A stack of five layers of electrons and holes

Fermions with the Coulomb interaction fill parallel planes, each with density 1/(πr_s²) and a neutralizing background in that plane, with no tunnelling. In Hartree units, we bound the ground-state energy per particle, ε, for d = 1, 2 and 5.

Layer | Height z | Charge | r_s | Flavours | Principal masses
1 | 0 | −1 | 1.5 | 2 | 1
2 | d | −1 | 1.5 | 4 | 2, 18
3 | 2d | 1 | 1.5 | 2 | 1, 4
4 | 3d | 1 | 3 | 6 | 1
5 | 5d | 1 | 3 | 1 | 1

Bounds on ε are rounded outwards (lower ones down, upper ones up). Gaps and the trial's gain come from the printed numbers.

A layer with ν flavours has kinetic energy at least t = 1/(ν m r_s²), and its Fermi sea has the exchange energy −8/(3π√ν r_s), with m the masses' geometric mean and exchange reduced by the ellipse. From above, each layer is independently a sea, a polarized sea or a crystal (a polarized determinant of Gaussians on a triangular lattice). Let x be its share of the particles.

Layer | Share x | t | Exchange | Best state | Kinetic | Potential
1 | 4/14 | 0.22222 | −0.400 | sea | 0.2222 | −0.4001
2 | 4/14 | 0.01852 | −0.263 | crystal | 0.1555 | −0.6111
3 | 4/14 | 0.11111 | −0.388 | polarized | 0.2222 | −0.5493
4 | 1/14 | 0.01852 | −0.116 | polarized | 0.1111 | −0.2829
5 | 1/14 | 0.11111 | −0.283 | sea | 0.1111 | −0.2829
So Σxt = 0.10979 and ε ≤ −0.299.

From below (Onsager, Lieb–Narnhofer), smear each charge of layer i, and its background, over a ball of radius Rᵢ, and let zᵢⱼ be the layers' distances. By Newton's theorem that can only lower repulsion, and leaves attraction alone if Rᵢ + Rⱼ ≤ zᵢⱼ. The smeared energy is positive, once the self-energies 3x/(5R) are added. A sheet's potential is −2πn|z|, so unsmearing the backgrounds costs xᵢ⟨|zᵢⱼ + h − h′| − zᵢⱼ⟩/r_s,j² for each ordered pair of layers, h and h′ being heights in their balls. Within a layer that's 18xR/(35r_s²). For hollow shells 3/5 and 18/35 become 1/2 and 2/3.

d = 1 | 1 | 2 | 3 | 4 | 5
R | 1.38 | 0.5 | 0.5 | 1.5 | 2.72
R/r_s | 0.92 | 0.33 | 0.33 | 0.50 | 0.91
self-energy | 0.12422 | 0.34286 | 0.34286 | 0.02857 | 0.01576
own background | 0.09012 | 0.03265 | 0.03265 | 0.00612 | 0.01110
Opposite charges about touch for 2–3 (0.5 + 0.5 ≤ 1) and 2–4 (0.5 + 1.5 ≤ 2). The overlap 1–2 (1.38 + 0.5 > 1) costs 0.00662, 3–4 (0.5 + 1.5 > 1) costs 0.00249 and 4–5 (1.5 + 2.72 > 2) costs 0.00125. The remaining overlap 3–5 costs less than 0.00001. So ε ≥ 0.10979 − 0.85427 − 0.17264 − 0.01037, which certifies −0.928.

d = 2 | 1 | 2 | 3 | 4 | 5
R | 1.6 | 1 | 1 | 2.35 | 3.17
R/r_s | 1.1 | 0.67 | 0.67 | 0.78 | 1.1
self-energy | 0.10714 | 0.17143 | 0.17143 | 0.01824 | 0.01352
own background | 0.10449 | 0.06531 | 0.06531 | 0.00959 | 0.01294
Opposite charges about touch for 2–3 (1 + 1 ≤ 2). The overlap 3–4 (1 + 2.35 > 2) costs 0.00135, 1–2 (1.6 + 1 > 2) costs 0.00024 and 4–5 (2.35 + 3.17 > 4) costs 0.00007. So ε ≥ 0.10979 − 0.48176 − 0.25764 − 0.00166, which certifies −0.632.

d = 5 | 1 | 2 | 3 | 4 | 5
R | 1.62 | 1.62 | 1.62 | 3.24 | 3.24
R/r_s | 1.1 | 1.1 | 1.1 | 1.1 | 1.1
self-energy | 0.10582 | 0.10582 | 0.10582 | 0.01323 | 0.01323
own background | 0.10580 | 0.10580 | 0.10580 | 0.01322 | 0.01322
No two layers' balls overlap. So ε ≥ 0.10979 − 0.34392 − 0.34384, which certifies −0.578.

ε ≥ | d = 1 | d = 2 | d = 5
equal shells | −1.023 (R = 0.5) | −0.655 (R = 1) | −0.618 (R = 1.37)
unequal shells | −0.846 | −0.624 | −0.606
unequal balls | −0.928 | −0.632 | −0.578
best gap/0.409, the trial's gain over Σxt | 134% | 79% | 68%